Raising a lower bound a few Pauli strings at a time: 2 electrons in 4 orbitals of iminoborane with its B–N bond stretched to 1.75 Å

Iminoborane (BH₂N, SMILES B=N), with its B–N bond stretched from 1.24 to 1.75 Å. It lies along z. We keep 2 electrons in 4 localized RHF/6-31G* orbitals, and freeze the other 12. Filled in the mean field: 1 = σ(B–N). Empty: 2 = πx*(B–N), 3 = πy*(B–N), 4 = σ*(B–N).

Let a_p and b_p remove an up and a down electron from orbital p, and E_pq = a_p†a_q + b_p†b_q. Then H = Σ h_pq E_pq + ½ Σ (pq|rs) (E_pq E_rs − δ_qr E_ps) is defined by these rounded integrals, with h_pq = h_qp and (pq|rs) = (qp|rs) = (rs|pq). Any others are set to zero. That can drop small repulsion integrals, apart from their mean field, which we add to h. With that and the rounding, this H is only a model of the active space. Energies are in millihartree.
h11 = −1346, h22 = −677, h33 = −677, h44 = −610, h14 = 95
(11|11) = 639, (11|22) = 409, (11|33) = 409, (11|44) = 590, (22|22) = 433, (22|33) = 395, (22|44) = 439, (33|33) = 433, (33|44) = 439, (44|44) = 596
(12|12) = 21, (13|13) = 21, (14|14) = 154, (23|23) = 19, (24|24) = 40, (34|34) = 40
(11|14) = −95, (22|14) = 16, (33|14) = 16, (44|14) = −48
(12|24) = 10, (13|34) = 10

Number the spin orbitals so that c_p = a_p and c_(p+4) = b_p. The Jordan–Wigner transformation gives each a qubit, with c_j = Z_1⋯Z_(j−1)(X_j + iY_j)/2, so that its occupation is (1 − Z_j)/2. Then H is the average of this sum and its image under the exchange of up and down, j ↔ j + 4:
−251.25 − 283.5 Z1 − 742.5 Z2 − 742.5 Z3 − 1039 Z4 + 194 Z1Z2 + 194 Z1Z3 + 218 Z1Z4 + 159.75 Z1Z5 + 204.5 Z1Z6 + 204.5 Z1Z7 + 295 Z1Z8 + 188 Z2Z3 + 199.5 Z2Z4 + 108.25 Z2Z6 + 197.5 Z2Z7 + 219.5 Z2Z8 + 199.5 Z3Z4 + 108.25 Z3Z7 + 219.5 Z3Z8 + 149 Z4Z8 − 3 Y1Z3Y4 − 3 Y1Z2Y4 − 3 X1Z3X4 − 3 X1Z2X4 + 45.5 Y1Z2Z3Y4 + 45.5 X1Z2Z3X4 + 5.25 Y1Y2Y5Y6 + 10.5 Y1Y2X5X6 + 5.25 X1X2X5X6 + 4.75 Y2Y3Y6Y7 + 9.5 Y2Y3X6X7 + 4.75 X2X3X6X7 + 10 Y3Y4Y7Y8 + 20 Y3Y4X7X8 + 10 X3X4X7X8 + 47.5 Y1Z2Z3Y4Z5 + 47.5 X1Z2Z3X4Z5 + 5 Y1Y2Y6Z7Y8 + 5 Y1Y2X6Z7X8 + 5 Y1Z2Y3Y7Y8 + 5 Y1Z2Y3X7X8 − 8 Y1Z2Z3Y4Z6 − 8 Y1Z2Z3Y4Z7 + 24 Y1Z2Z3Y4Z8 + 5 X1X2Y6Z7Y8 + 5 X1X2X6Z7X8 + 5 X1Z2X3Y7Y8 + 5 X1Z2X3X7X8 − 8 X1Z2Z3X4Z6 − 8 X1Z2Z3X4Z7 + 24 X1Z2Z3X4Z8 + 5.25 Y1Z2Y3Y5Z6Y7 + 10.5 Y1Z2Y3X5Z6X7 + 5.25 X1Z2X3X5Z6X7 + 10 Y2Z3Y4Y6Z7Y8 + 20 Y2Z3Y4X6Z7X8 + 10 X2Z3X4X6Z7X8 + 38.5 Y1Z2Z3Y4Y5Z6Z7Y8 + 77 Y1Z2Z3Y4X5Z6Z7X8 + 38.5 X1Z2Z3X4X5Z6Z7X8

E₀ is the lowest energy of this finite-basis H for N↑ = 1 up and N↓ = 1 down electrons. ⟨H⟩ is linear in the moments, the expectation values of Pauli strings. As H is real, we can take the state to be real. Then strings with an odd number of Y's have moment zero, and so do those that change N↑ by an odd number. We also average the state over the exchange, so that images have the same moment. Minimizing ⟨H⟩ over all values of the moments that meet a chosen set of necessary conditions is a semidefinite program, and gives a lower bound (the moment or sum-of-squares hierarchy, or bootstrap).

The conditions that we impose are:
- Box bounds: every moment is within ±1.
- The square O†O has ⟨O†O⟩ ≥ 0 for every real combination O of the operators in a chosen basis, so that their moment matrix ⟨A†B⟩ is positive semidefinite. The basis can hold 1 and any string that is quadratic in the fermions: a single Z, or X or Y on each of two qubits with Z's between them, times i if it has one Y. The matrix has two blocks: mixed, for those that change N↑ by one, and same-spin, for the others. A moment enters the program when it first appears in H or in a condition, so a larger basis can bring new unknowns. So we test a candidate on the known part of its matrix, leaving out the operators whose products with it are new moments.
- Sum rules: ⟨(2N↑ − 2)P⟩ = ⟨(2N↓ − 2)P⟩ = 0 for every operator P that the basis can hold, where 2N↑ = 4 − Z1 − Z2 − Z3 − Z4 and 2N↓ = 4 − Z5 − Z6 − Z7 − Z8.

This H is small enough to diagonalize, so we do that first. To make a trial state, we take the main kets of the exact lowest state, and optimize and round their amplitudes. This trial state, which we don't normalize, gives an upper bound. Its kets give the qubits in order, with Z = 1 on 0 and Z = −1 on 1.
ψ = 200|10001000⟩ − 21|00010001⟩ − 3|01000100⟩ − 3|00100010⟩ + |00011000⟩ + |10000001⟩
Its energy is U ≈ −2069.943, and its correlation energy, counted from its first ket, is 16.9. By the gap we mean U minus the lower bound, and by a gain or loss a rise or fall of the lower bound. We also use E₀ to judge our progress and decide when to stop.

We start with these operators in the basis:
Block same-spin: 1, Z1, iY1X2, Y1Y2, iY1Z2X3, Y1Z2Y3, iY1Z2Z3X4, Y1Z2Z3Y4, X1X2, iX1Y2, X1Z2X3, iX1Z2Y3, X1Z2Z3X4, iX1Z2Z3Y4, Z2, iY2X3, Y2Y3, iY2Z3X4, Y2Z3Y4, X2X3, iX2Y3, X2Z3X4, iX2Z3Y4, Z3, iY3X4, Y3Y4, X3X4, iX3Y4, Z4
The bound is then −2692.

At each step we look for single operators or small groups that would rule out the current minimizer, and shortlist them, mainly by cheap estimates that use ψ. We try each candidate by solving again, and keep the one that raises the bound most per operator. Those that we show or work through are picked afterwards: the winner, and a sample that favours large gains and violations. Choices are made before rounding, and ties or very near ties are broken arbitrarily. Gains, losses and computed bounds follow from the rounded gaps, so a very small gain or loss shows as zero. Moments, matrix entries, weights and other diagnostics are each rounded from unrounded values, so they can disagree in the last digits, or show as zero when small. Numbers are computed in floating point unless they are called proved. Proved bounds are rounded outwards, and the windows between them come from the printed numbers, as do percentages. By the minimizer we mean the optimal moments, taken near their analytic centre if they aren't unique.

The dual solution is a certificate: it writes ⟨H⟩ as the bound plus nonnegative terms, such as weighted squares. A term's slack is its value in ψ, so the slacks add up to the gap and show where the bound, or ψ, falls short. In a tight certificate, an operator's square can therefore have a large weight only if the operator nearly annihilates ψ. A certificate's split into squares isn't unique, so squares that we quote in different places can come from different splits. In tables, O combines the new operators, and perhaps some already in the basis, so that its square has a negative average at the minimizer.

Step 1. The gap is 622. We try 22 candidates, and show 7.
The off-diagonal moments that lower the minimizer's energy most, relative to ψ, are ⟨Y1Z2Z3Y4X5Z6Z7X8⟩ = −1 (−0.21 in ψ; coefficient 77 in ⟨H⟩, counting every term with this moment), ⟨Y1Z2Z3Y4Z5⟩ = −1 (−0.01 in ψ; coefficient 47.5 in ⟨H⟩) and ⟨X1Z2Z3X4Z5⟩ = −1 (−0.01 in ψ; coefficient 47.5 in ⟨H⟩).
add | O | ⟨O†O⟩ | in ψ | gain
Z5 | Z1 + Z4 + Z5 | −3.0 | 1.0 | 237
Y5Z6Y7 | Y3Y4 + X3X4 + Y5Z6Y7 | −3.0 | 1.0 | 26
Y5Z6Z7Y8 | Z1 + Z4 + Y5Z6Z7Y8 | −3.0 | 1.0 | 194
X5Z6Z7X8 | Z1 + Z4 + X5Z6Z7X8 | −3.0 | 1.0 | 194
Y6Z7Y8, X6Z7X8 | Y2Z3Y4 + X2Z3X4 + Y6Z7Y8 + X6Z7X8 | −8.0 | 0.11 | 60
X7X8 | Y3Y4 + X3X4 + X7X8 | −3.0 | 1.1 | 40
iY1Z2Z3Z4X5, Y1Z2Z3Z4Y5, X1Z2Z3Z4X5 | iY1Z2Z3Z4X5 + Y1Z2Z3Z4Y5 − X1Z2Z3Z4X5 | −3.0 | 1.1 | 126
We keep Z5. To see why Z5 and Z4 go together, note that Z5|10001000⟩ = −Z4|10001000⟩. So this ket of ψ is annihilated by Z5 + Z4. Its square averages to 0.002 in ψ, against 1.0 for Z5 alone. The new certificate has Z5 in the square of Z1 − 0.88 iY1Z2Z3X4 + 0.88 iX1Z2Z3Y4 + 0.78 Z4 + 0.33 Z5 + …, with weight 98.

Step 2. The gap is 385. We try 21 candidates, and show 8.
(a) The minimizer has ⟨Y1Z2Z3Y4Z8⟩ = −1 (0.01 in ψ; coefficient 24 in ⟨H⟩), ⟨Y1Z2Z3Y4Z6⟩ = 0.66 (0.01 in ψ; coefficient −8 in ⟨H⟩) and ⟨Z2Z4⟩ = 0.99. For O = Z4 − 0.9 Z2 + 0.9 Y5Z6Z7Y8,
⟨O†O⟩ = 2.62 − 1.8⟨Z2Z4⟩ + 1.8⟨Y1Z2Z3Y4Z8⟩ − 1.62⟨Y1Z2Z3Y4Z6⟩ = 2.62 − 1.78 − 1.80 − 1.07 = −2.03, against 0.87 in ψ.
Adding Y5Z6Z7Y8 would bring in 10 new moments, and constrain ⟨Y1Z2Z3Y4X5Z6Z7X8⟩, ⟨Y1Z2Z3Y4Z8⟩ and ⟨Y1Z2Z3Y4Y5Z6Z7Y8⟩, whose box-bound terms have slack 61 + 32 + 31 = 124. It gains 138.
(b) The minimizer has ⟨X1Z2Z3X4Z8⟩ = −1 (0.01 in ψ; coefficient 24 in ⟨H⟩) and ⟨X1Z2Z3X4Z6⟩ = 0.66 (0.01 in ψ; coefficient −8 in ⟨H⟩). For O = Z4 − 0.9 Z2 + 0.9 X5Z6Z7X8,
⟨O†O⟩ = 2.62 − 1.8⟨Z2Z4⟩ + 1.8⟨X1Z2Z3X4Z8⟩ − 1.62⟨X1Z2Z3X4Z6⟩ = 2.62 − 1.78 − 1.80 − 1.07 = −2.03, against 0.87 in ψ.
Adding X5Z6Z7X8 would bring in 10 new moments, and constrain ⟨Y1Z2Z3Y4X5Z6Z7X8⟩, ⟨X1Z2Z3X4Z8⟩ and ⟨X1Z2Z3X4X5Z6Z7X8⟩, whose box-bound terms have slack 61 + 32 + 31 = 124. It gains 138.
Gains from other candidates: Y5Y6, Y6Z7Y8 and X6Z7X8 → 75; Y5Z6Y7 → 25; X6X7 → 14; X6Z7X8 → 39; Y7Y8 and X7X8 → 60; Y1Z2Z3Z4Y5, Y4Y5 and X4Z5Z6Z7X8 → 25.
We keep Y5Z6Z7Y8.

Step 3. The gap is 246.9. We try 21 candidates, and show 10.
(a) The minimizer has ⟨X1Z2Z3X4Z8⟩ = −1 (0.01 in ψ; coefficient 24 in ⟨H⟩), ⟨X1Z2Z3X4Z6⟩ = 0.58 (0.01 in ψ; coefficient −8 in ⟨H⟩) and ⟨Z2Z4⟩ = 0.98. For O = Z4 − 0.9 Z2 + 0.9 X5Z6Z7X8,
⟨O†O⟩ = 2.62 − 1.8⟨Z2Z4⟩ + 1.8⟨X1Z2Z3X4Z8⟩ − 1.62⟨X1Z2Z3X4Z6⟩ = 2.62 − 1.76 − 1.80 − 0.94 = −1.88, against 0.87 in ψ.
Adding X5Z6Z7X8 would bring in 10 new moments, and constrain ⟨X1Z2Z3X4Z8⟩ and ⟨X1Z2Z3X4X5Z6Z7X8⟩, whose box-bound terms have slack 32 + 31 = 63. It gains 62.9.
(b) The minimizer has ⟨Y2Z3Y4X6Z7X8⟩ = −1 (0.00 in ψ; coefficient 20 in ⟨H⟩) and ⟨X2Z3X4X6Z7X8⟩ = −1 (0.00 in ψ; coefficient 10 in ⟨H⟩). For O = Y2Z3Y4 + X2Z3X4 + X6Z7X8,
⟨O†O⟩ = 3 − 2⟨Z2Z4⟩ + 2⟨Y2Z3Y4X6Z7X8⟩ + 2⟨X2Z3X4X6Z7X8⟩ = 3.00 − 1.96 − 2.00 − 2.00 = −2.96, against 1.1 in ψ.
Adding X6Z7X8 would bring in 7 new moments, and constrain ⟨Y2Z3Y4X6Z7X8⟩, ⟨X2Z3X4X6Z7X8⟩, ⟨Y1Y2X6Z7X8⟩ and ⟨X1X2X6Z7X8⟩, whose box-bound terms have slack 20 + 10 + 5 + 5 = 40. It gains 38.0.
Gains from other candidates: Y5Z6Y7 → 24.8; X5X6 → 24.8; X5Z6X7 → 24.8; Y6Z7Y8 → 38.0; Y7Y8 and X7X8 → 59.9; X7X8 → 38.0; Z8 → 34.3; X1Z2Z3Z4Z5Z6Z7X8, Y4Y5 and Y4Z5Z6Z7Y8 → 20.4.
We keep X5Z6Z7X8.

Step 4. The gap is 184.0. We try 19 candidates, and show 11.
(a) The minimizer has ⟨Y2Z3Y4Y6Z7Y8⟩ = −1 (0.00 in ψ; coefficient 10 in ⟨H⟩), ⟨Y2Z3Y4X6Z7X8⟩ = −1 (0.00 in ψ; coefficient 20 in ⟨H⟩) and ⟨Z2Z4⟩ = 0.97. For O = Y2Z3Y4 + X2Z3X4 + Y6Z7Y8,
⟨O†O⟩ = 3 − 2⟨Z2Z4⟩ + 2⟨Y2Z3Y4Y6Z7Y8⟩ + 2⟨Y2Z3Y4X6Z7X8⟩ = 3.00 − 1.94 − 2.00 − 2.00 = −2.94, against 1.1 in ψ.
Adding Y6Z7Y8 would bring in 6 new moments, and constrain ⟨Y2Z3Y4X6Z7X8⟩, ⟨Y2Z3Y4Y6Z7Y8⟩, ⟨Y1Y2Y6Z7Y8⟩ and ⟨X1X2Y6Z7Y8⟩, whose box-bound terms have slack 20 + 10 + 5 + 5 = 40. It gains 37.6.
(b) The minimizer has ⟨Y2Y3Y6Y7⟩ = −1 (0.00 in ψ; coefficient 4.75 in ⟨H⟩), ⟨Y2Y3X6X7⟩ = −1 (0.00 in ψ; coefficient 9.5 in ⟨H⟩) and ⟨Z2Z3⟩ = 1. For O = Y2Y3 + X2X3 + Y6Y7,
⟨O†O⟩ = 3 − 2⟨Z2Z3⟩ + 2⟨Y2Y3Y6Y7⟩ + 2⟨Y2Y3X6X7⟩ = 3.00 − 2.00 − 2.00 − 2.00 = −3.00, against 1.0 in ψ.
Adding Y6Y7 would bring in 8 new moments, and constrain ⟨Y2Y3X6X7⟩ and ⟨Y2Y3Y6Y7⟩, whose box-bound terms have slack 10 + 5 = 15. It gains 14.0.
Gains from other candidates: Y5Y6, Y6Z7Y8 and X6Z7X8 → 74.3; Y5Z6Y7 → 24.6; X5X6 → 24.6; X5Z6X7, Y7Y8 and X7X8 → 74.3; Y6Z7Y8 and X6Z7X8 → 59.8; X6Z7X8 → 37.6; Y7Y8 → 37.6; X7X8 → 37.6; iY2Z3Z4Z5X6, X2Z3Z4Z5X6 and Y4Z5Z6Z7Y8 → 18.7.
We keep Y6Z7Y8.

Step 5. The gap is 146.4. We try 22 candidates, and show 8.
(a) The minimizer has ⟨Y3Y4Y7Y8⟩ = −1 (0.00 in ψ; coefficient 10 in ⟨H⟩), ⟨Y3Y4X7X8⟩ = −1 (0.00 in ψ; coefficient 20 in ⟨H⟩) and ⟨Z3Z4⟩ = 0.97. For O = Y3Y4 + X3X4 + Y7Y8,
⟨O†O⟩ = 3 − 2⟨Z3Z4⟩ + 2⟨Y3Y4Y7Y8⟩ + 2⟨Y3Y4X7X8⟩ = 3.00 − 1.94 − 2.00 − 2.00 = −2.94, against 1.1 in ψ.
Adding Y7Y8 would bring in 5 new moments, and constrain ⟨Y3Y4X7X8⟩, ⟨Y3Y4Y7Y8⟩, ⟨Y1Z2Y3Y7Y8⟩ and ⟨X1Z2X3Y7Y8⟩, whose box-bound terms have slack 20 + 10 + 5 + 5 = 40. It gains 38.0.
(b) The minimizer has ⟨X3X4X7X8⟩ = −1 (0.00 in ψ; coefficient 10 in ⟨H⟩). For O = Y3Y4 + X3X4 + X7X8,
⟨O†O⟩ = 3 − 2⟨Z3Z4⟩ + 2⟨Y3Y4X7X8⟩ + 2⟨X3X4X7X8⟩ = 3.00 − 1.94 − 2.00 − 2.00 = −2.94, against 1.1 in ψ.
Adding X7X8 would bring in 5 new moments, and constrain ⟨Y3Y4X7X8⟩, ⟨X3X4X7X8⟩, ⟨Y1Z2Y3X7X8⟩ and ⟨X1Z2X3X7X8⟩, whose box-bound terms have slack 20 + 10 + 5 + 5 = 40. It gains 38.0.
Gains from other candidates: Y5Z6Y7, X5Z6X7 and X7X8 → 66.4; Y6Y7 and X6X7 → 19.0; X6Z7X8 → 22.2; iX6Z7Y8 → 1.9; Z8 → 3.2; X3Z4Z5Z6X7, iX3Z4Z5Z6Y7 and Y4Z5Z6Z7Y8 → 19.0.
We keep Y7Y8.

Step 6. The gap is 108.4. We try 22 candidates, and show 9.
Terms with most slack, taking at most one from each block: 11(1 + ⟨Y1Y2X5X6⟩) has 10; 11(1 + ⟨Y1Z2Y3X5Z6X7⟩) has 10; 10(1 + ⟨X2Z3X4X6Z7X8⟩) has 10.
Off the diagonal, the energy is lowered most by ⟨Y1Y2X5X6⟩ = −1 (−0.03 in ψ; coefficient 10.5 in ⟨H⟩), ⟨Y1Z2Y3X5Z6X7⟩ = −1 (−0.03 in ψ; coefficient 10.5 in ⟨H⟩), ⟨X2Z3X4X6Z7X8⟩ = −1 (0.00 in ψ; coefficient 10 in ⟨H⟩) and ⟨X3X4X7X8⟩ = −1 (0.00 in ψ; coefficient 10 in ⟨H⟩).
add | O | ⟨O†O⟩ | in ψ | gain
Y5Z6Y7 | Y1Z2Y3 + Y5Z6Y7 − 0.6 iY1Z2X3 + 0.6 X3X4 | −1.7 | 1.5 | 18.9
X5X6 | Y1Y2 + X5X6 − 0.6 iY1X2 + 0.6 X2Z3X4 | −1.7 | 1.5 | 18.9
Y6Y7, X6X7 | Y2Y3 + X2X3 + Y6Y7 + X6X7 | −7.9 | 0.01 | 18.9
X6X7 | Y2Y3 + X2X3 + X6X7 | −3.0 | 1.0 | 13.0
X6Z7X8 | X6Z7X8 + 0.6 Y1Y2 + 0.6 X2Z3X4 + 0.6 Y6Z7Y8 | −1.6 | 0.91 | 21.9
X7X8 | X7X8 + 0.6 Y1Z2Y3 + 0.6 X3X4 + 0.6 Y7Y8 | −1.6 | 0.91 | 21.9
iX7Y8 | Y7Y8 − 0.9 iX7Y8 + 0.8 Y3Y4 + 0.8 X3X4 | −0.24 | 0.049 | 1.7
Z8 | Z8 − 0.8 Z2 − 0.8 Z3 + 0.7 Z4 | −0.18 | 0.13 | 3.7
Y2Z3Z4Z5Y6, iX2Z3Z4Z5Y6, iY4Z5Z6Z7X8 | iX2Z3Z4Z5Y6 − 0.7 Y2Z3Z4Z5Y6 + 0.7 iY4Z5Z6Z7X8 | −0.81 | 0.58 | 8.7
We keep X6Z7X8.

Step 7. The gap is 86.5. We try 19 candidates.
As a check, we then solve for each operator not yet in block same-spin, with these gains: iY5X6 → 0.0; Y5Y6 → 14.8; iY5Z6X7 → 0.0; Y5Z6Y7 → 18.8; iY5Z6Z7X8 → 0.3; X5X6 → 14.8; iX5Y6 → 0.0; X5Z6X7 → 18.8; iX5Z6Y7 → 0.0; iX5Z6Z7Y8 → 0.3; Z6 → 1.4; iY6X7 → 0.0; Y6Y7 → 13.6; iY6Z7X8 → 0.0; X6X7 → 13.6; iX6Y7 → 0.0; iX6Z7Y8 → 0.0; Z7 → 2.1; iY7X8 → 1.0; X7X8 → 22.2; iX7Y8 → 1.9; Z8 → 3.2.
The best of these is also the best of our candidates. We keep X7X8. Note that X7X8|10001000⟩ = −Y7Y8|10001000⟩. So this ket of ψ is annihilated by X7X8 + Y7Y8. Its square averages to 0.045 in ψ, against 1.0 for X7X8 alone.

Step 8. The gap is 64.3. We try 16 candidates, and show 7.
(a) The minimizer has ⟨Y1Y2Y5Y6⟩ = −1 (−0.03 in ψ; coefficient 5.25 in ⟨H⟩) and ⟨Z2⟩ = 1.00. For O = Y1Y2 − 0.7 iY1X2 + 0.7 Y5Y6,
⟨O†O⟩ = 1.98 − 1.4⟨Z2⟩ + 1.4⟨Y1Y2Y5Y6⟩ = 1.98 − 1.40 − 1.40 = −0.82, against 0.54 in ψ.
Adding Y5Y6 would bring in 4 new moments, and constrain ⟨Y1Y2X5X6⟩ and ⟨Y1Y2Y5Y6⟩, whose box-bound terms have slack 10 + 5 = 15. It gains 14.5.
(b) The minimizer has ⟨Y2Y3X6X7⟩ = −1 (0.00 in ψ; coefficient 9.5 in ⟨H⟩), ⟨X2X3X6X7⟩ = −1 (0.00 in ψ; coefficient 4.75 in ⟨H⟩) and ⟨Z2Z3⟩ = 1.00. For O = Y2Y3 + X2X3 + X6X7,
⟨O†O⟩ = 3 − 2⟨Z2Z3⟩ + 2⟨Y2Y3X6X7⟩ + 2⟨X2X3X6X7⟩ = 3.00 − 2.00 − 2.00 − 2.00 = −3.00, against 1.0 in ψ.
Adding X6X7 would bring in 4 new moments, and constrain ⟨Y2Y3X6X7⟩ and ⟨X2X3X6X7⟩, whose box-bound terms have slack 10 + 5 = 15. It gains 13.7.
Gains from other candidates: Y5Z6Y7 → 14.5; X5Z6X7 → 14.5; Y6Y7 → 13.7; Y6Y7 and X6X7 → 19.0; Y1Z2Z3Z4Y5, X2Z3Z4Z5X6 and iX2Z3Z4Z5Y6 → 9.7.
We keep Y5Y6.

Step 9. The gap is 49.8. We try 16 candidates, and show 8.
Terms with most slack: 11(1 + ⟨Y1Z2Y3X5Z6X7⟩) has 10; 10(1 + ⟨Y2Y3X6X7⟩) has 10; 5.3(1 + ⟨Y1Z2Y3Y5Z6Y7⟩) has 5.
(a) The minimizer has ⟨Y2Y3X6X7⟩ = −1 (0.00 in ψ; coefficient 9.5 in ⟨H⟩), ⟨Y2Y3Y6Y7⟩ = −1 (0.00 in ψ; coefficient 4.75 in ⟨H⟩), ⟨X2X3X6X7⟩ = −1 (0.00 in ψ; coefficient 4.75 in ⟨H⟩) and ⟨Z2Z3⟩ = 0.99. For O = Y2Y3 + X2X3 + Y6Y7 + X6X7,
⟨O†O⟩ = 4 − 4⟨Z2Z3⟩ + 2⟨Y2Y3Y6Y7⟩ + 4⟨Y2Y3X6X7⟩ + 2⟨X2X3X6X7⟩ = 4.00 − 3.96 − 2.00 − 4.00 − 2.00 = −7.96, against 0.01 in ψ.
Adding Y6Y7 and X6X7 would bring in 6 new moments, and constrain ⟨Y2Y3X6X7⟩, ⟨Y2Y3Y6Y7⟩ and ⟨X2X3X6X7⟩, whose box-bound terms have slack 10 + 5 + 5 = 20. They gain 19.0, and separately they gain 13.6 and 13.6.
(b) The minimizer has ⟨Y1Z2Y3Y5Z6Y7⟩ = −1 (−0.03 in ψ; coefficient 5.25 in ⟨H⟩) and ⟨Z3⟩ = 1.00. For O = Y1Z2Y3 − 0.7 iY1Z2X3 + 0.7 Y5Z6Y7,
⟨O†O⟩ = 1.98 − 1.4⟨Z3⟩ + 1.4⟨Y1Z2Y3Y5Z6Y7⟩ = 1.98 − 1.40 − 1.40 = −0.82, against 0.54 in ψ.
Adding Y5Z6Y7 would bring in the new moments ⟨Y1Z2Y3X5X6⟩, ⟨Y1Z2Y3Y6Y7⟩ and ⟨Y1Z2Y3X6X7⟩, and constrain ⟨Y1Z2Y3X5Z6X7⟩ and ⟨Y1Z2Y3Y5Z6Y7⟩, whose box-bound terms have slack 10 + 5 = 15. It gains 14.7.
Gains from other candidates: X5Z6X7 → 14.7; Z6 → 1.9; Y6Y7 → 13.6; X6X7 → 13.6; Z7 → 1.4; iY1Z2Z3Z4Z5Z6X7, Y1Z2Z3Z4Z5Z6Y7 and iX3Z4Y5 → 9.9.
We keep Y5Z6Y7.

Step 10. The gap is 35.1. We try 16 candidates, and show 9.
Terms with most slack: 10(1 + ⟨Y2Y3X6X7⟩) has 10; 5.3(1 + ⟨X1X2X5X6⟩) has 5; 5.3(1 + ⟨X1Z2X3X5Z6X7⟩) has 5.
Off the diagonal, the energy is lowered most by ⟨Y2Y3X6X7⟩ = −1 (0.00 in ψ; coefficient 9.5 in ⟨H⟩), ⟨X1X2X5X6⟩ = −1 (−0.03 in ψ; coefficient 5.25 in ⟨H⟩) and ⟨X1Z2X3X5Z6X7⟩ = −1 (−0.03 in ψ; coefficient 5.25 in ⟨H⟩).
add | O | ⟨O†O⟩ | in ψ | gain
X5Z6X7 | X1Z2X3 + 0.7 iX1Z2Y3 + 0.7 X5Z6X7 | −0.81 | 0.54 | 4.7
Z6 | Z3 − Z6 − 0.7 Z2 + 0.7 Z4 | −0.11 | 0.025 | 1.8
Y6Y7 | Y2Y3 + X2X3 + Y6Y7 | −3.0 | 1.0 | 13.2
Y6Y7, X6X7 | Y2Y3 + X2X3 + Y6Y7 + X6X7 | −8.0 | 0.01 | 18.9
X6X7 | Y2Y3 + X2X3 + X6X7 | −3.0 | 1.0 | 13.2
X1Z2Z3Z4Z5X6, iX1Z2Z3Z4Z5Y6, Y2Z3Z4Y5 | X1Z2Z3Z4Z5X6 + 0.7 iX1Z2Z3Z4Z5Y6 − 0.7 Y2Z3Z4Y5 | −0.81 | 0.54 | 4.7
Y2Z3Z4Z5Y6, iX2Z3Z4Z5Y6, X3Z4Z5Z6X7 | Y2Z3Z4Z5Y6 − 0.7 iX2Z3Z4Z5Y6 − 0.7 X3Z4Z5Z6X7 | −0.81 | 0.58 | 8.4
iY2Z3Z4Z5Z6X7, X2Z3Z4Z5Z6X7, iX3Z4Z5Y6 | iY2Z3Z4Z5Z6X7 + 0.7 X2Z3Z4Z5Z6X7 + 0.7 iX3Z4Z5Y6 | −0.81 | 0.58 | 8.4
X2Z3Z4Z5X6, iX2Z3Z4Z5Y6, Y3Z4Z5Z6Y7 | X2Z3Z4Z5X6 + 0.7 iX2Z3Z4Z5Y6 − 0.7 Y3Z4Z5Z6Y7 | −0.81 | 0.58 | 8.4
We keep Y6Y7.

Step 11. The gap is 21.92. We try 17 candidates.
Off the diagonal, the energy is lowered most by ⟨X1X2X5X6⟩ = −1 (−0.03 in ψ; coefficient 5.25 in ⟨H⟩), ⟨X1Z2X3X5Z6X7⟩ = −1 (−0.03 in ψ; coefficient 5.25 in ⟨H⟩), ⟨X2X3X6X7⟩ = −1 (0.00 in ψ; coefficient 4.75 in ⟨H⟩) and ⟨Y1Z2Z3Y4X5Z6Z7X8⟩ = −0.26 (−0.21 in ψ; coefficient 77 in ⟨H⟩).
As a check, we then solve for each operator not yet in block same-spin, with these gains: iY5X6 → 0.02; iY5Z6X7 → 0.02; iY5Z6Z7X8 → 0.41; X5X6 → 4.63; iX5Y6 → 0.00; X5Z6X7 → 4.63; iX5Z6Y7 → 0.00; iX5Z6Z7Y8 → 0.41; Z6 → 1.99; iY6X7 → 0.99; iY6Z7X8 → 0.00; X6X7 → 5.75; iX6Y7 → 0.99; iX6Z7Y8 → 0.00; Z7 → 1.99; iY7X8 → 0.00; iX7Y8 → 0.00; Z8 → 3.75.
The best of these is also the best of our candidates. We keep X6X7. Note that X6X7|10001000⟩ = −Y6Y7|10001000⟩. So this ket of ψ is annihilated by X6X7 + Y6Y7. Its square averages to 0.002 in ψ, against 1.0 for X6X7 alone. The new certificate has X6X7 in the square of Y2Y3 + X2X3 + Y6Y7 + X6X7, with weight 2.4, and its cross terms with X6X7 supply all of the coefficient 4.75 of ⟨X2X3X6X7⟩ in ⟨H⟩.

Step 12. The gap is 16.17. We try 14 candidates, and show 6.
Terms with most slack: 5.3(1 + ⟨X1X2X5X6⟩) has 5.1; 5.3(1 + ⟨X1Z2X3X5Z6X7⟩) has 5.1.
(a) The minimizer has ⟨X1X2X5X6⟩ = −1 (−0.03 in ψ; coefficient 5.25 in ⟨H⟩) and ⟨Z2⟩ = 0.99. For O = X1Z2Z3Z4Z5X6 + 0.7 iX1Z2Z3Z4Z5Y6 − 0.7 Y2Z3Z4Y5,
⟨O†O⟩ = 1.98 − 1.4⟨Z2⟩ + 1.4⟨X1X2X5X6⟩ = 1.98 − 1.39 − 1.40 = −0.81, against 0.54 in ψ.
Adding X1Z2Z3Z4Z5X6, iX1Z2Z3Z4Z5Y6 and Y2Z3Z4Y5 would constrain ⟨X1X2X5X6⟩, whose box-bound term has slack 5.1. They gain 4.65.
(b) The minimizer has ⟨X1Z2X3X5Z6X7⟩ = −1 (−0.03 in ψ; coefficient 5.25 in ⟨H⟩) and ⟨Z3⟩ = 0.99. For O = X1Z2Z3Z4Z5Z6X7 + 0.7 iX1Z2Z3Z4Z5Z6Y7 − 0.7 Y3Z4Y5,
⟨O†O⟩ = 1.98 − 1.4⟨Z3⟩ + 1.4⟨X1Z2X3X5Z6X7⟩ = 1.98 − 1.39 − 1.40 = −0.81, against 0.54 in ψ.
Adding X1Z2Z3Z4Z5Z6X7, iX1Z2Z3Z4Z5Z6Y7 and Y3Z4Y5 would constrain ⟨X1Z2X3X5Z6X7⟩, whose box-bound term has slack 5.1. They gain 4.65.
Gains from other candidates: X5X6 → 4.68; X5Z6X7 → 4.68; Z7 → 1.80; Z8 → 3.46.
We keep X5X6.

Step 13. The gap is 11.49. We try 12 candidates, and show 7.
Off the diagonal, the energy is lowered most by ⟨X1Z2X3X5Z6X7⟩ = −1 (−0.03 in ψ; coefficient 5.25 in ⟨H⟩), ⟨Y1Z2Z3Y4X5Z6Z7X8⟩ = −0.26 (−0.21 in ψ; coefficient 77 in ⟨H⟩) and ⟨Y1Z2Z3Y4Y5Z6Z7Y8⟩ = −0.26 (−0.21 in ψ; coefficient 38.5 in ⟨H⟩).
add | O | ⟨O†O⟩ | in ψ | gain
X5Z6X7 | X1Z2X3 + 0.7 iX1Z2Y3 + 0.7 X5Z6X7 | −0.81 | 0.54 | 4.69
Z7 | Z7 − 0.9 Z2 + 0.7 Z3 − 0.7 Z4 | −0.10 | 0.038 | 1.79
Z8 | Z8 − 0.8 Z2 − 0.8 Z3 + 0.7 Z4 | −0.18 | 0.13 | 3.64
Y1Z2Z3Z4Y5, iX1Z2Z3Z4Y5, iY3Z4Z5Z6X7 | iX1Z2Z3Z4Y5 + 0.7 Y1Z2Z3Z4Y5 + 0.7 iY3Z4Z5Z6X7 | −0.75 | 0.57 | 3.62
iX1Z2Z3Z4Y5, iY3Z4Z5Z6X7, Y3Z4Z5Z6Y7 | iY3Z4Z5Z6X7 + 0.7 iX1Z2Z3Z4Y5 − 0.7 Y3Z4Z5Z6Y7 | −0.81 | 0.54 | 4.67
X1Z2Z3Z4Z5Z6X7, iX1Z2Z3Z4Z5Z6Y7, Y3Z4Y5 | X1Z2Z3Z4Z5Z6X7 + 0.7 iX1Z2Z3Z4Z5Z6Y7 − 0.7 Y3Z4Y5 | −0.81 | 0.54 | 4.67
X1Z2Z3Z4Z5Z6X7, Y3Z4Y5, iX3Z4Y5 | Y3Z4Y5 − 0.7 X1Z2Z3Z4Z5Z6X7 − 0.7 iX3Z4Y5 | −0.81 | 0.54 | 4.67
We keep X5Z6X7. The new certificate has X5Z6X7 in the square of Y1Z2Y3 + X1Z2X3 − 0.99 iY1Z2X3 + 0.12 X5Z6X7 + …, with weight 22, and its cross terms with X5Z6X7 supply all of the coefficient 5.25 of ⟨X1Z2X3X5Z6X7⟩ in ⟨H⟩.

Step 14. The gap is 6.80. We try 12 candidates, and show 6.
(a) The minimizer has ⟨Z4Z8⟩ = 0.81 (1.00 in ψ), ⟨Z2Z3⟩ = 0.99, ⟨Z2Z4⟩ = 0.96, ⟨Z2Z8⟩ = 1, ⟨Z3Z4⟩ = 0.96 and ⟨Z3Z8⟩ = 1. For O = Z8 − 0.8 Z2 − 0.8 Z3 + 0.7 Z4,
⟨O†O⟩ = 2.77 − 1.6⟨Z2Z8⟩ − 1.6⟨Z3Z8⟩ + 1.4⟨Z4Z8⟩ + 1.28⟨Z2Z3⟩ − 1.12⟨Z2Z4⟩ − 1.12⟨Z3Z4⟩ = 2.770 (diagonal) − 2.949 (cross terms) = −0.179, against 0.13 in ψ.
Adding Z8 gains 3.81.
(b) The minimizer has ⟨Z3Z8⟩ = 1 (0.978 in ψ), ⟨Z3⟩ = 0.993 and ⟨Z4⟩ = 0.965. For O = Y3Z4Z5Z6Z7Y8 + 0.6 X3Z4Z5Z6Z7X8 − 0.4 iX3Z4Z5Z6Z7Y8,
⟨O†O⟩ = 1.52 − 1.2⟨Z3Z8⟩ − 0.8⟨Z3⟩ + 0.48⟨Z4⟩ = 1.5200 − 1.2000 − 0.7944 + 0.4632 = −0.0112, against 0.017 in ψ.
Adding Y3Z4Z5Z6Z7Y8, X3Z4Z5Z6Z7X8 and iX3Z4Z5Z6Z7Y8 gains 0.33.
Gains from other candidates: Z6 → 1.97; Z7 → 1.97; iY3Z4Z5Z6Z7X8, Y3Z4Z5Z6Z7Y8 and iX3Z4Z5Z6Z7Y8 → 0.33; iY4Z5Z6X7, Y4Z5Z6Y7 and iX4Z5Z6Y7 → 0.33.
We keep Z8. Note that Z8|10001000⟩ = −Z1|10001000⟩. So this ket of ψ is annihilated by Z8 + Z1. Its square averages to 0.002 in ψ, against 1.0 for Z8 alone. The new certificate has Z8 in the square of Z1 + Z5 + 0.86 Z8 + 0.86 Z4 + …, with weight 25.

Step 15. The gap is 2.993. We try 7 candidates, and show 6.
Terms with most slack: the square of Z1 + Y1Z2Z3Y4 + X1Z2Z3X4 + 1.18 + … with weight 18 has 1.3.
Off the diagonal, the energy is lowered most by ⟨Y1Z2Z3Y4X5Z6Z7X8⟩ = −0.231 (−0.208 in ψ; coefficient 77 in ⟨H⟩), ⟨Y1Z2Z3Y4Y5Z6Z7Y8⟩ = −0.231 (−0.208 in ψ; coefficient 38.5 in ⟨H⟩), ⟨X1Z2Z3X4X5Z6Z7X8⟩ = −0.231 (−0.208 in ψ; coefficient 38.5 in ⟨H⟩) and ⟨Y1Y2X5X6⟩ = −0.08 (−0.03 in ψ; coefficient 10.5 in ⟨H⟩).
add | O | ⟨O†O⟩ | in ψ | gain
Z6 | Z6 − 0.9 Z3 + 0.76 Z2 − 0.8 | −0.015 | 0.0070 | 0.130
Z6, Z7 | Z2 − Z3 + Z6 − Z7 | −0.058 | 0.0071 | 0.130
Z7 | Z7 − 0.9 Z2 + 0.76 Z3 − 0.8 | −0.015 | 0.0070 | 0.130
iY2Z3Z4Z5X6, Y2Z3Z4Z5Y6, X2Z3Z4Z5X6 | iY2Z3Z4Z5X6 − 0.5 Y2Z3Z4Z5Y6 + 0.5 X2Z3Z4Z5X6 | −0.0036 | 0.00089 | 0.106
iY2Z3Z4Z5X6, Y2Z3Z4Z5Y6, iX2Z3Z4Z5Y6 | Y2Z3Z4Z5Y6 − 0.5 iY2Z3Z4Z5X6 − 0.5 iX2Z3Z4Z5Y6 | −0.0036 | 0.00089 | 0.106
Y2Z3Z4Z5Y6, X2Z3Z4Z5X6, iX2Z3Z4Z5Y6 | iX2Z3Z4Z5Y6 − 0.5 Y2Z3Z4Z5Y6 + 0.5 X2Z3Z4Z5X6 | −0.0036 | 0.00089 | 0.106
We keep Z6. Note that Z6|10001000⟩ = Z3|10001000⟩. So this ket of ψ is annihilated by Z6 − Z3. Its square averages to 0.002 in ψ, against 1.0 for Z6 alone. The new certificate has Z6 in the square of Z3 − Z6 + 0.5 Z1 + 0.5 Z4 + …, with weight 9.5.

Step 16. The gap is 2.863.
We find no single operator or small group that rules out the minimizer.
A larger group can help where its members can't. So when progress is slow, we may also add many of a block's operators at once, and repeatedly drop those that the certificate needs least. Of the groups along the way that are small enough for one step (never over 14) and keep over 15% of the gain that the pruning starts with, we take the one that gains most per operator. Blocks that lack fewer than four operators are left out. A dash means that the operators added gain too little to be worth pruning, or that pruning left no such group. In block mixed the pruning starts from only 40 of the missing operators.
block | missing operators | gain from all | group left by pruning | its gain | per operator
same-spin | 13 | 0.000 | – | – | –
mixed | 64 | 2.859 | iY1Z2Z3Z4Z5Z6Z7X8, Y1Z2Z3Z4Z5Z6Z7Y8, X1Z2Z3Z4Z5Z6Z7X8, iX1Z2Z3Z4Z5Z6Z7Y8 | 0.494 | 0.124
We keep iY1Z2Z3Z4Z5Z6Z7X8, Y1Z2Z3Z4Z5Z6Z7Y8, X1Z2Z3Z4Z5Z6Z7X8 and iX1Z2Z3Z4Z5Z6Z7Y8.

Step 17, showing only what we keep:
step | gap | add | O | ⟨O†O⟩ | in ψ | gain
17 | 2.369 | iY4X5 | iX1Z2Z3Z4Z5Z6Z7Y8 + 0.5 Y1Z2Z3Z4Z5Z6Z7Y8 + 0.5 X1Z2Z3Z4Z5Z6Z7X8 + 0.2 iY4X5 | −0.021 | 0.0011 | 0.725

At step 15 we also tried adding many operators at once and pruning them, but got no better small group. With 20 operators added, the bound is −2071.587 and the gap is 1.644. We stop here to keep the program small.

Gains from completing one block: same-spin → 0.087; mixed → 1.640.
Putting every allowed operator into the basis would leave a gap of 0.004.

To see which of the first 16 choices still matter, we take each out of the final basis in turn:
operators | gain when added | loss if removed now
Z5 | 237 | 127.7
Y5Z6Z7Y8 | 138 | 31.2
X5Z6Z7X8 | 62.9 | 31.2
Y6Z7Y8 | 37.6 | 12.41
Y7Y8 | 38.0 | 12.41
X6Z7X8 | 21.9 | 12.41
X7X8 | 22.2 | 12.41
Y5Y6 | 14.5 | 4.87
Y5Z6Y7 | 14.7 | 4.87
Y6Y7 | 13.2 | 5.58
X6X7 | 5.75 | 5.58
X5X6 | 4.68 | 4.87
X5Z6X7 | 4.69 | 4.87
Z8 | 3.81 | 1.48
Z6 | 0.130 | 0.137
iY1Z2Z3Z4Z5Z6Z7X8, Y1Z2Z3Z4Z5Z6Z7Y8, X1Z2Z3Z4Z5Z6Z7X8, iX1Z2Z3Z4Z5Z6Z7Y8 | 0.494 | 1.219

A cheaper search takes the candidate with the highest score per operator at each step, without trying the others. Let −v be the lowest eigenvalue that the candidate's block would have at the minimizer, and s the average in ψ of that eigenvector's square. From the same start, each score picks up to 13 operators, and stops sooner if it finds no candidate that fits. These are its picks, and the gap after each:
By the violation v: Y5Z6Z7Y8 → 428; X5Z6Z7X8 → 311; Y5Y6 → 286.3; Y5Z6Y7 → 261.6; X5X6 → 247.5; X5Z6X7 → 233.3; Z5 → 106.0; Y6Y7 and X6X7 → 87.1; Y6Z7Y8 and X6Z7X8 → 47.0; Y7Y8 and X7X8 → 6.80.
By the relative violation v/(v + s): Z6 → 564; Z7 → 394; Z8 → 318; Y5Z6Z7Y8 → 212.6; X5Z6Z7X8 → 181.8; Y5Y6 → 156.6; X5X6 → 142.0; iY5X6 → 141.6; Y5Z6Y7 → 116.4; X5Z6X7 → 101.8; iY5Z6X7 → 101.4; Y6Y7 → 87.9; iY6X7 → 87.2.
By their product v²/(v + s): Y5Z6Z7Y8 → 428; X5Z6Z7X8 → 311; Y6Z7Y8 and X6Z7X8 → 251.1; Y7Y8 and X7X8 → 191.2; Z5 → 64.3; Y6Y7 and X6X7 → 45.3; Y5Y6 → 30.8; X5X6 → 26.19; Y5Z6Y7 → 11.49; X5Z6X7 → 6.80.
The search above left 6.80 after 13 operators.

The sum-of-squares certificate for the conditions that we chose, rounded to rational numbers and verified in exact arithmetic, proves E₀ ≥ −2071.587. These are some of its main squares:
weight | operator | slack
238 | Y1Z2Z3Y4 − 0.99 iY1Z2Z3X4 + 0.3 Z4 + 0.21 Z1 + … | 0.10
127 | X1Z2X3 + iX1Z2Y3 + 0.11 X3X4 + 0.1 iY3X4 + … | 0.37
127 | Y1Y2 − iY1X2 + 0.11 Y2Z3Y4 − 0.1 iX2Z3Y4 + … | 0.37
120 | iX1Z2Z3Z4Z5Z6Z7Y8 + 0.83 X1Z2Z3Z4Z5Z6Z7X8 + 0.22 iY4X5 + 0.15 Y1Z2Z3Z4Z5Z6Z7Y8 | 0.03
70 | Y2Y3 − 0.97 iY2X3 − 0.97 iX2Y3 − 0.93 X2X3 + … | 0.001
29 | X3X4 + 0.87 iY3X4 + 0.33 Y7Y8 + 0.33 X7X8 + … | 0.30

With the trial state, we have proved −2071.587 ≤ E₀ ≤ −2069.942, a window of 1.645, or 10% of ψ's correlation energy. Our earlier diagonalization gave E₀ ≈ −2069.947, so the lower bound is off by 1.640 and the upper by 0.005.